A lower bound worked in full for cyclic CH₄BN, (4e, 4o)

The model geometry is Cs, with these bond lengths in Å: C–N 1.46; B–C 1.57; B–N 1.35; C–H1, C–H2 1.10; N–H3 1.01; B–H4 1.19. Angles: H1–C–N 117°, H3–N–C 135°, H4–B–C 156°. Dihedrals: H1–C–N–B 111°, B–C–N–H3 180°, H4–B–C–N 180°. H is the Coulomb Hamiltonian of 4 electrons in the 4 natural orbitals of a ¹A′ CASSCF/cc-pVDZ solution, with 9 inner orbitals (8 a′, 1 a″) kept full.

Orbitals (Cs labels; main atomic weights):
1 (a′): σ(C–N); N 2p 51%, C 2p 37%
2 (a″): mixed; N 2p 77%, B 2p 19%
3 (a″): mixed; B 2p 53%, N 2p 20%, non-valence 22%
4 (a′): σ*(C–N); C 2p 41%, N 2p 28%

With E_pq = Σ_σ a†_pσ a_qσ, and leaving out the constant energy of the nuclei and inner orbitals, H = Σ h_pq E_pq + ½ Σ (pq|rs)(E_pq E_rs − δ_qr E_ps). The integrals below, rounded to whole millihartrees (mEh), define this finite model, whose lower bounds say nothing about the continuum. Those not related to them by permutation symmetry are zero.
h₁₁ = −2241, h₂₂ = −1935, h₃₃ = −1256, h₄₄ = −1437, h₁₄ = −331, h₂₃ = 394
(11|11) = 649, (22|22) = 554, (33|33) = 512, (44|44) = 686, (11|22) = 489, (11|33) = 455, (11|44) = 646, (22|33) = 511, (22|44) = 498, (33|44) = 476
(12|12) = 27, (13|13) = 14, (14|14) = 176, (23|23) = 141, (24|24) = 19, (34|34) = 24
(11|14) = 95, (11|23) = −129, (12|13) = −14, (12|24) = 17, (12|34) = −23, (13|24) = −16, (13|34) = 15, (14|22) = 128, (14|23) = −100, (14|33) = 118, (14|44) = 101, (22|23) = −146, (23|33) = −121, (23|44) = −148, (24|34) = −18

Enclose its lowest singlet energy E by a trial state and a certificate short enough to check.

Energy bounds are rounded outwards (lower ones down, upper ones up), and floors on eigenvalues and the certificate's constant are rounded down. Gaps come from the printed energies.

The determinant Φ with occupations |2200⟩ has E₀ = 2h₁₁ + 2h₂₂ + (11|11) + (22|22) + 4(11|22) − 2(12|12) = −5247. These orthogonal functions have its spin:
E₃₂E₄₁Φ, with squared norm 4 and coupling to Φ −2(13|24) + 4(14|23) = −368
E₄₁²Φ/2, with coupling to Φ (14|14) = 176, lies −2h₁₁ + 2h₄₄ − (11|11) + (44|44) − 4(11|22) + 4(22|44) + 2(12|12) − 2(24|24) = 1697 above it
E₃₂²Φ/2, with coupling to Φ (23|23) = 141
On Φ and these, H − E₀ has the lower triangle [0; −368, 6912; 176, −354, 1697; 141, −354, 0, 1206]. The coefficients 1, 0.04, −0.09, −0.1 give E ≤ −5247 − 47.0743/1.0245 ≤ −5292.94. Full CI, which is numerically exact, gives E ≤ −5294.986, so the correlation energy E₀ − E is 47.986 mEh.

On 4 electrons, H is a sum over pairs of K = (h + h′)/3 + v, where h and h′ act on the pair's two electrons and v is their repulsion. A singlet has on average 3 singlet and 3 triplet pairs. Each costs at least K's lowest eigenvalue for its spin (the D condition). The normalized pair 11 has 2×(−2241)/3 + 649 = −845.0, and 12 has (−2241 − 1935)/3 + 489 ± 27. Here are K's blocks, as rounded lower triangles, each with a floor on its eigenvalues that was proved by exact elimination.
Singlet 11, 14, 22, 23, 33, 44: [−845.0; −21.7, −404.0; 27.0, 24.0, −736.0; −19.8, −39.0, −20.7, −411.7; 14.0, 21.2, 141.0, 14.6, −325.3; 176.0, −13.2, 19.0, −25.5, 24.0, −272.0] ≥ −898.8
Singlet 12, 13, 24, 34: [−876.0; −11.7, −696.7; 34.7, −123.0, −607.0; −116.0, 22.7, −34.7, −397.7] ≥ −905.1
Triplet 12, 13, 24, 34: [−930.0; 16.3, −724.7; −0.7, 77.0, −645.0; 84.0, 7.3, 1.3, −445.7] ≥ −945.3
Triplet 14, 23: [−756.0; −7.0, −693.7] ≥ −756.8
So E ≥ −3×905.1 − 3×945.3 = −5551.2, a gap of 534% of the correlation energy.

Holes give the Q condition. The full shell has the Fock elements F₁₁ = −2241 + 649 + 2×489 − 27 + 2×455 − 14 + 2×646 − 176 = 1371, F₂₂ = −1935 + 554 + 2×489 − 27 + 2×511 − 141 + 2×498 − 19 = 1428, F₃₃ = −1256 + 512 + 2×455 − 14 + 2×511 − 141 + 2×476 − 24 = 1961, F₄₄ = −1437 + 686 + 2×646 − 176 + 2×498 − 19 + 2×476 − 24 = 2270, F₁₄ = 325 and F₂₃ = −395, and the energy tr(h + F) = 161. Its 4 holes have −F for h and the same repulsion, and form 3 singlet and 3 triplet pairs.
Singlet 11, 14, 22, 23, 33, 44: [−265.0; −18.9, −391.7; 27.0, 24.0, −398.0; −19.8, −39.0, −20.3, −477.7; 14.0, 21.2, 141.0, 15.1, −795.3; 176.0, −10.4, 19.0, −25.5, 24.0, −827.3] ≥ −885.4
Singlet 12, 13, 24, 34: [−417.0; −11.3, −641.7; 36.7, −123.0, −715.7; −116.0, 24.7, −34.3, −910.3] ≥ −939.5
Triplet 12, 13, 24, 34: [−471.0; 16.7, −669.7; −2.7, 77.0, −753.7; 84.0, 5.3, 1.7, −958.3] ≥ −972.5
Triplet 14, 23: [−743.7; −7.0, −759.7] ≥ −762.4
So E ≥ 161 − 3×939.5 − 3×972.5 = −5575.0, a gap of 584%.

Subtracting squares first does better. Let γ_pq = ⟨E_pq⟩ and Γ_pq,rs = Σ_στ ⟨a†_pσ a†_qτ a_sτ a_rσ⟩ = Γ_qp,sr = Γ_rs,pq in a real state, so that ⟨H⟩ = Σ h_pq γ_pq + ½ Σ (pr|qs) Γ_pq,rs. ‖B‖² is ⟨B†B⟩ summed over any spin components, P†_pq = a†_p↑a†_q↓ + a†_q↑a†_p↓ (one term if p = q), and σ_pq = a†_p σ a_q with Pauli's matrices.
s₁ = ‖E₁₄ − 0.57E₂₃ − 0.16E₃₂ + 0.15E₄₁‖² = 0.0225γ₁₁ + 0.0256γ₂₂ + 0.3249γ₃₃ + γ₄₄ + 1.0225Γ₁₄,₄₁ + 0.3505Γ₂₃,₃₂ + 0.3Γ₁₁,₄₄ − 0.491Γ₁₂,₄₃ − 1.188Γ₁₃,₄₂ + 0.1824Γ₂₂,₃₃
s₂ = ‖P†₂₂ + 0.14P†₁₁ + 0.11P†₃₃ + 0.05P†₄₄‖² = 1.0342 − 0.0196γ₁₁ − γ₂₂ − 0.0121γ₃₃ − 0.0025γ₄₄ + 0.0098Γ₁₁,₁₁ + 0.5Γ₂₂,₂₂ + 0.00605Γ₃₃,₃₃ + 0.00125Γ₄₄,₄₄ + 0.14Γ₁₁,₂₂ + 0.0154Γ₁₁,₃₃ + 0.007Γ₁₁,₄₄ + 0.11Γ₂₂,₃₃ + 0.05Γ₂₂,₄₄ + 0.0055Γ₃₃,₄₄
s₃ = ‖E₁₂ − 0.85E₄₃ + 0.21E₂₄ + 0.19E₃₄‖² = γ₂₂ + 0.7225γ₃₃ + 0.0802γ₄₄ + Γ₁₂,₂₁ + 0.0441Γ₂₄,₄₂ + 0.7586Γ₃₄,₄₃ − 1.7Γ₁₃,₂₄ + 0.42Γ₁₄,₂₂ + 0.38Γ₁₄,₂₃ − 0.357Γ₂₃,₄₄ + 0.0798Γ₂₄,₄₃ − 0.323Γ₃₃,₄₄
s₄ = ‖P†₂₂ − 0.27P†₂₃ + 0.1P†₃₃‖² = 1.1558 − 1.0729γ₂₂ − 0.0829γ₃₃ + 0.594γ₂₃ + 0.5Γ₂₂,₂₂ + 0.0729Γ₂₃,₂₃ + 0.0729Γ₂₃,₃₂ + 0.005Γ₃₃,₃₃ − 0.54Γ₂₂,₂₃ + 0.1Γ₂₂,₃₃ − 0.054Γ₂₃,₃₃
s₅ = ‖σ₁₄ − 0.31σ₂₃ − 0.11σ₄₁ + 0.06σ₃₂‖² = 0.0363γ₁₁ + 0.0108γ₂₂ + 0.2883γ₃₃ + 3γ₄₄ − 2.0242Γ₁₄,₁₄ − 1.0121Γ₁₄,₄₁ − 0.1994Γ₂₃,₂₃ − 0.0997Γ₂₃,₃₂ + 0.66Γ₁₁,₄₄ − 0.3764Γ₁₂,₃₄ − 0.1882Γ₁₂,₄₃ + 1.2664Γ₁₃,₂₄ + 0.6332Γ₁₃,₄₂ + 0.1116Γ₂₂,₃₃
s₆ = ‖E₁₃ + 0.25E₄₃ − 0.2E₁₂‖² = 0.04γ₂₂ + 1.0625γ₃₃ − 0.4γ₂₃ + 0.04Γ₁₂,₂₁ + Γ₁₃,₃₁ + 0.0625Γ₃₄,₄₃ − 0.4Γ₁₂,₃₁ − 0.1Γ₁₃,₂₄ + 0.5Γ₁₃,₃₄
s₇ = ‖P†₁₁ − 0.67P†₁₄ + 0.1P†₄₄‖² = 1.9078 − 1.4489γ₁₁ − 0.4589γ₄₄ + 1.474γ₁₄ + 0.5Γ₁₁,₁₁ + 0.4489Γ₁₄,₁₄ + 0.4489Γ₁₄,₄₁ + 0.005Γ₄₄,₄₄ − 1.34Γ₁₁,₁₄ + 0.1Γ₁₁,₄₄ − 0.134Γ₁₄,₄₄
s₈ = ‖E₂₄ + 0.24E₂₁ − 0.14E₃₄‖² = 0.0576γ₁₁ + 1.0196γ₄₄ + 0.48γ₁₄ + 0.0576Γ₁₂,₂₁ + Γ₂₄,₄₂ + 0.0196Γ₃₄,₄₃ + 0.48Γ₁₂,₂₄ − 0.0672Γ₁₃,₂₄ − 0.28Γ₂₄,₄₃
s₉ = ‖E₂₃ + 0.58E₁₄ + 0.04E₃₂ − 0.04E₄₁‖² = 0.0016γ₁₁ + 0.0016γ₂₂ + γ₃₃ + 0.3364γ₄₄ + 0.338Γ₁₄,₄₁ + 1.0016Γ₂₃,₃₂ − 0.0464Γ₁₁,₄₄ − 0.0336Γ₁₂,₄₃ + 1.1568Γ₁₃,₄₂ + 0.08Γ₂₂,₃₃
s₁₀ = ‖P†₁₁ − 0.3P†₂₃ + 0.1P†₄₄‖² = 1.19 − γ₁₁ − 0.09γ₂₂ − 0.09γ₃₃ − 0.01γ₄₄ + 0.5Γ₁₁,₁₁ + 0.09Γ₂₃,₂₃ + 0.09Γ₂₃,₃₂ + 0.005Γ₄₄,₄₄ − 0.6Γ₁₁,₂₃ + 0.1Γ₁₁,₄₄ − 0.06Γ₂₃,₄₄

In ⟨H⟩ − 358s₁ − 181s₂ − 79s₃ − 61.4s₄ − 75s₅ − 71.8s₆ − 43.1s₇ − 66.4s₈ − 138s₉ − 49s₁₀, these coefficients change:
constant: −1.0342×181 − 1.1558×61.4 − 1.9078×43.1 − 1.19×49 ≥ −398.7
γ₁₁: −2241 − 0.0225×358 + 0.0196×181 − 0.0363×75 + 1.4489×43.1 − 0.0576×66.4 − 0.0016×138 + 49 ≈ −2140.83
γ₂₂: −1935 − 0.0256×358 + 181 − 79 + 1.0729×61.4 − 0.0108×75 − 0.04×71.8 − 0.0016×138 + 0.09×49 ≈ −1775.78
γ₃₃: −1256 − 0.3249×358 + 0.0121×181 − 0.7225×79 + 0.0829×61.4 − 0.2883×75 − 1.0625×71.8 − 138 + 0.09×49 ≈ −1653.61
γ₄₄: −1437 − 358 + 0.0025×181 − 0.0802×79 − 3×75 + 0.4589×43.1 − 1.0196×66.4 − 0.3364×138 + 0.01×49 ≈ −2119.74
γ₁₄: −662 − 1.474×43.1 − 0.48×66.4 ≈ −757.4
γ₂₃: 788 − 0.594×61.4 + 0.4×71.8 ≈ 780.25
Γ₁₁,₁₁: 324.5 − 0.0098×181 − 0.5×43.1 − 0.5×49 ≈ 276.68
Γ₁₂,₂₁: 27 − 79 − 0.04×71.8 − 0.0576×66.4 ≈ −58.7
Γ₁₃,₃₁: 14 − 71.8 = −57.8
Γ₁₄,₁₄: 646 + 2.0242×75 − 0.4489×43.1 ≈ 778.47
Γ₁₄,₄₁: 176 − 1.0225×358 + 1.0121×75 − 0.4489×43.1 − 0.338×138 ≈ −180.14
Γ₂₂,₂₂: 277 − 0.5×181 − 0.5×61.4 = 155.8
Γ₂₃,₂₃: 511 − 0.0729×61.4 + 0.1994×75 − 0.09×49 ≈ 517.07
Γ₂₃,₃₂: 141 − 0.3505×358 − 0.0729×61.4 + 0.0997×75 − 1.0016×138 − 0.09×49 ≈ −124.11
Γ₂₄,₄₂: 19 − 0.0441×79 − 66.4 ≈ −50.88
Γ₃₃,₃₃: 256 − 0.00605×181 − 0.005×61.4 ≈ 254.6
Γ₃₄,₄₃: 24 − 0.7586×79 − 0.0625×71.8 − 0.0196×66.4 ≈ −41.72
Γ₄₄,₄₄: 343 − 0.00125×181 − 0.005×43.1 − 0.005×49 ≈ 342.31
Γ₁₁,₁₄: 190 + 1.34×43.1 ≈ 247.75
Γ₁₁,₂₂: 27 − 0.14×181 = 1.66
Γ₁₁,₂₃: −28 + 0.6×49 = 1.4
Γ₁₁,₃₃: 14 − 0.0154×181 ≈ 11.21
Γ₁₁,₄₄: 176 − 0.3×358 − 0.007×181 − 0.66×75 − 0.1×43.1 + 0.0464×138 − 0.1×49 ≈ 15.03
Γ₁₂,₂₄: 34 − 0.48×66.4 ≈ 2.13
Γ₁₂,₃₁: −28 + 0.4×71.8 = 0.72
Γ₁₂,₃₄: −32 + 0.3764×75 = −3.77
Γ₁₂,₄₃: −200 + 0.491×358 + 0.1882×75 + 0.0336×138 ≈ −5.47
Γ₁₃,₂₄: −46 + 1.7×79 − 1.2664×75 + 0.1×71.8 + 0.0672×66.4 ≈ 4.96
Γ₁₃,₃₄: 30 − 0.5×71.8 = −5.9
Γ₁₃,₄₂: −200 + 1.188×358 − 0.6332×75 − 1.1568×138 ≈ 18.18
Γ₁₄,₂₂: 34 − 0.42×79 = 0.82
Γ₁₄,₂₃: −46 − 0.38×79 = −76.02
Γ₁₄,₄₄: 202 + 0.134×43.1 ≈ 207.78
Γ₂₂,₂₃: −292 + 0.54×61.4 ≈ −258.84
Γ₂₂,₃₃: 141 − 0.1824×358 − 0.11×181 − 0.1×61.4 − 0.1116×75 − 0.08×138 ≈ 30.24
Γ₂₂,₄₄: 19 − 0.05×181 = 9.95
Γ₂₃,₃₃: −242 + 0.054×61.4 ≈ −238.68
Γ₂₃,₄₄: −36 + 0.357×79 + 0.06×49 ≈ −4.86
Γ₂₄,₄₃: −36 − 0.0798×79 + 0.28×66.4 ≈ −23.71
Γ₃₃,₄₄: 24 − 0.0055×181 + 0.323×79 ≈ 48.52
Sharing each, unrounded, among its equal moments gives new integrals, and a new K.
Singlet 11, 14, 22, 23, 33, 44: [−873.87; −3.33, −821.86; 1.66, 0.58, −872.25; 0.99, −54.01, 0.88, −750.17; 11.21, 21.21, 30.24, 15.13, −593.21; 15.03, −31.60, 9.95, −3.43, 48.52, −728.53] ≥ −875.69
Singlet 12, 13, 24, 34: [−875.23; 1.40, −867.61; 2.83, 11.57, −851.39; −4.62, −11.18, −29.81, −823.50] ≥ −875.69
Triplet 12, 13, 24, 34: [−757.84; 0.68, −752.01; −0.70, −6.61, −749.62; 0.85, 5.28, −6.10, −740.07] ≥ −757.93
Triplet 14, 23: [−461.58; −22.01, −501.95] ≥ −511.64
So E ≥ −398.7 − 3×875.69 − 3×757.93 = −5299.56, a gap of 9.5%, and with the short trial state −5299.56 ≤ E ≤ −5292.94.

What each square buys, with the weights optimized afresh each time:
square | E ≥ with those up to it | E ≥ with all but it
s₁ | −5489.9 | −5411.9
s₂ | −5444.1 | −5365.9
s₃ | −5365.8 | −5391.4
s₄ | −5337.0 | −5322.1
s₅ | −5332.2 | −5317.7
s₆ | −5318.9 | −5321.4
s₇ | −5316.8 | −5314.1
s₈ | −5307.1 | −5311.7
s₉ | −5304.2 | −5306.7
s₁₀ | −5299.4 | −5304.2

A semidefinite program over all squares of aa, a†a† and a†a (DQG) certifies −5296.191 (a gap of 2.5%, in 0.02 s). Adding T1 and T2′, the sums of two squares of cubic operators whose three-electron terms cancel, gives −5295.111 (a gap of 0.26%, in 0.05 s).